A quantum dot of 22 unit cubes in four layers

Layer 1:
· · · · ·
· A · · ·
· B · · ·
· · · · ·

Layer 2:
· · C D ·
· E F G H
· I J K ·
L M N O ·

Layer 3:
· · P Q ·
· · · · ·
· R S · ·
· T U · ·

Layer 4:
· · · V ·
· · · · ·
· · · · ·
· · · · ·

Layers are stacked along z, with x to the right and y up the page. Bound the lowest eigenvalue λ of the continuum −∇² in the union of A to V, with ψ = 0 on its surface. Which shared faces matter most to the lower bound?

Bounds are rounded outwards (lower ones down, upper ones up). Gaps and losses come from the printed bounds.

Enlarging the dot lowers λ, so the enclosing 5×4×4 box gives λ ≥ π²(1/25 + 1/16 + 1/16) ≥ 1.628. The ball of the same volume 22, with a radius just under 1.7383, lies lower too (Faber–Krahn), so λ ≥ π²/1.7383² ≥ 3.266. Along a wall-to-wall chord of length ℓ, the kinetic energy is at least π²/ℓ² per unit probability. Summed over the axis-parallel chords through a point, 1/ℓ² is 1/9 + 1/9 + 1/9 = 1/3 in I; 1/16 + 1/16 + 1/4 = 3/8 in N; 1/16 + 1/9 + 1/4 = 61/144 in D, E, J and M; 1/16 + 1/4 + 1/4 = 9/16 in C; 1/9 + 1/4 + 1/4 = 11/18 in R; 1/4 + 1/4 + 1/4 = 3/4 in S, T and U; and no less in A, B, F, G, H, K, L, O, P, Q and V. So λ ≥ π²/3 ≥ 3.289.

A plane section, which costs at least its own lowest level (certified separately), can replace two of the chords. Each cube then pays for its section and for the chord normal to it.

normal | sections and their lower bounds | a cheapest cube | λ ≥
x | ABEIMRT 3.68; CFJNPSU 4.69; DGKOQV 9.15; H, L 19.73 | E: 3.68 + π²/16 | 4.29
y | BIJKRS 4.47; LMNOTU 4.48; CDPQV 4.69; AEFGH 9.31 | J: 4.47 + π²/16 | 5.08
z | CDEFGHIJKLMNO 1.87; RSTU 4.93; AB, PQ 12.33; V 19.73 | D: 1.87 + π²/9 | 2.96

The inscribed 2×2×2 box IJMNRSTU gives λ ≤ 3π²/4 ≤ 7.403. A better trial state mixes the normalized ground states of three boxes, each extended by zero: u₁ on IJMNRSTU (2×2×2, level 7.403), u₂ on EFGIJKMNO (3×3×1, level 12.07) and u₃ on ABEI (1×2×2, level 14.81). Where they overlap, (∫uᵢuⱼ, ∫∇uᵢ·∇uⱼ) is (0.394, 1.84) for u₁u₂; (0.0608, −0.150) for u₁u₃; (0.174, 0.812) for u₂u₃. These are rounded to the safe side, and ψ = 10u₁ + 2u₂ + u₃ has ∫ψ² ≥ 122.672 and ∫|∇ψ|² ≤ 877.238, so λ ≤ 7.152.

Hersch's method gives each shared face its own number p, and adds p∫ψ² over that face to the energy on one side and −p∫ψ² on the other, which changes nothing in total. Each cube then separates into intervals with these Robin coefficients at their ends (∞ at walls), and λ is at least the lowest cube's level. The table gives each interval's two coefficients and its ground state, with rounded constants and coordinates measured within the cube, and adds up the exact levels, each rounded down.

cube | x ends: ground state | y | z | level ≥
A | (∞, ∞): sin(πx) | (−0.9, ∞): sin(0.542(1−y)) | (∞, −2): sinh(1.92z) | 9.86 + 0.29 − 3.67 = 6.48
B | (∞, ∞): sin(πx) | (∞, 0.9): sin(1.99y) | (∞, −2.7): sinh(2.67z) | 9.86 + 3.97 − 7.16 = 6.67
C | (∞, 0.8): sin(1.96x) | (−1.9, ∞): sinh(1.80(1−y)) | (∞, 2.6): sin(2.40z) | 3.83 − 3.24 + 5.74 = 6.33
D | (−0.8, ∞): sin(0.759(1−x)) | (−0.9, ∞): sin(0.542(1−y)) | (∞, 2.2): sin(2.33z) | 0.57 + 0.29 + 5.41 = 6.27
E | (∞, 0.5): sin(1.84x) | (−1.6, ∞): sinh(1.43(1−y)) | (2, ∞): sin(2.29(1−z)) | 3.37 − 2.04 + 5.23 = 6.56
F | (−0.5, 1.4): sin(0.392(1−x) + 0.27) | (−1.9, 1.9): exp(−1.9y) | (∞, ∞): sin(πz) | 0.15 − 3.61 + 9.86 = 6.40
G | (−1.4, 3.6): sinh(1.31(1−x) + 0.38) | (−1.3, 0.9): cosh(1.34(1−y) + 0.82) | (∞, ∞): sin(πz) | −1.71 − 1.79 + 9.86 = 6.36
H | (−3.6, ∞): sinh(3.59(1−x)) | (∞, ∞): sin(πy) | (∞, ∞): sin(πz) | −12.93 + 9.86 + 9.86 = 6.79
I | (∞, 0.2): sin(1.69x) | (0.3, 1.6): cos(1.18y − 0.25) | (2.7, 0.5): sin(1.42z + 0.49) | 2.85 + 1.39 + 2.02 = 6.26
J | (−0.2, 2.2): sin(0.955(1−x) + 0.41) | (0.3, 1.9): sin(1.23(1−y) + 0.58) | (∞, 0.8): sin(1.96z) | 0.91 + 1.52 + 3.83 = 6.26
K | (−2.2, ∞): sinh(2.14(1−x)) | (0.2, 1.3): cos(1.07y − 0.19) | (∞, ∞): sin(πz) | −4.58 + 1.14 + 9.86 = 6.42
L | (∞, −3.6): sinh(3.59x) | (∞, ∞): sin(πy) | (∞, ∞): sin(πz) | −12.93 + 9.86 + 9.86 = 6.79
M | (3.6, −0.1): sin(1.17x + 0.31) | (∞, −0.3): sin(1.35y) | (∞, 0.3): sin(1.74z) | 1.37 + 1.82 + 3.03 = 6.22
N | (0.1, 2.4): sin(1.19(1−x) + 0.46) | (∞, −0.3): sin(1.35y) | (∞, 0.3): sin(1.74z) | 1.42 + 1.82 + 3.03 = 6.27
O | (−2.4, ∞): sinh(2.36(1−x)) | (∞, −0.2): sin(1.43y) | (∞, ∞): sin(πz) | −5.56 + 2.05 + 9.86 = 6.35
P | (∞, 0.4): sin(1.79x) | (∞, ∞): sin(πy) | (−2.6, ∞): sinh(2.57(1−z)) | 3.20 + 9.86 − 6.61 = 6.45
Q | (−0.4, ∞): sin(1.26(1−x)) | (∞, ∞): sin(πy) | (−2.2, 3.6): sinh(2.19(1−z) + 0.70) | 1.59 + 9.86 − 4.79 = 6.66
R | (∞, −0.1): sin(1.50x) | (0.1, ∞): sin(1.63(1−y)) | (−0.5, ∞): sin(1.17(1−z)) | 2.26 + 2.66 + 1.35 = 6.27
S | (0.1, ∞): sin(1.63(1−x)) | (0.3, ∞): sin(1.74(1−y)) | (−0.8, ∞): sin(0.759(1−z)) | 2.66 + 3.03 + 0.57 = 6.26
T | (∞, −0.1): sin(1.50x) | (∞, −0.1): sin(1.50y) | (−0.3, ∞): sin(1.35(1−z)) | 2.26 + 2.26 + 1.82 = 6.34
U | (0.1, ∞): sin(1.63(1−x)) | (∞, −0.3): sin(1.35y) | (−0.3, ∞): sin(1.35(1−z)) | 2.66 + 1.82 + 1.82 = 6.30
V | (∞, ∞): sin(πx) | (∞, ∞): sin(πy) | (−3.6, ∞): sinh(3.59(1−z)) | 9.86 + 9.86 − 12.93 = 6.79

Hence λ ≥ 6.22, set by M, which beats the planes' 5.08. Subdividing tightens this. Each row below uses the optimal p on its grid for the lower bound, and Rayleigh–Ritz with piecewise triquadratic functions for the upper one. Graded parts grow as 1:3:5 from both ends.

parts per side | numbers p | functions | lower | upper | gap/upper | time
1 | 32 | 67 | 6.30 | 6.87 | 8.3% | 10 ms
2 equal | 392 | 919 | 6.46 | 6.77 | 4.6% | 70 ms
4 equal | 3680 | 9199 | 6.59 | 6.74 | 2.2% | 1.0 s
4 graded | 3680 | 9199 | 6.628 | 6.724 | 1.4% | 1.1 s
6 graded | 13032 | 33287 | 6.669 | 6.719 | 0.74% | 12 s

The undivided cubes give 6.300 with optimal p. Here one face at a time is held at p = 0, a plain Neumann cut, and the others are re-optimized.

face | size of its best p | λ ≥ | loss
B–I | 2.78 | 5.969 | 0.331
F–J | 1.95 | 6.045 | 0.255
J–K | 2.23 | 6.062 | 0.238
J–S | 0.82 | 6.091 | 0.209
E–I | 1.66 | 6.101 | 0.199
L–M | 3.67 | 6.126 | 0.174
N–O | 2.40 | 6.151 | 0.149
A–E | 2.02 | 6.240 | 0.060
I–R | 0.48 | 6.250 | 0.050
J–N | 0.29 | 6.278 | 0.022
N–U | 0.33 | 6.279 | 0.021
I–J | 0.21 | 6.281 | 0.019
I–M | 0.28 | 6.282 | 0.018
S–U | 0.27 | 6.288 | 0.012

No other face costs more than the last row. The largest p, 3.67 at G–H (tied with two others), isn't the most needed: its two cubes hold <0.1% of the best trial state, and those of B–I hold 17%.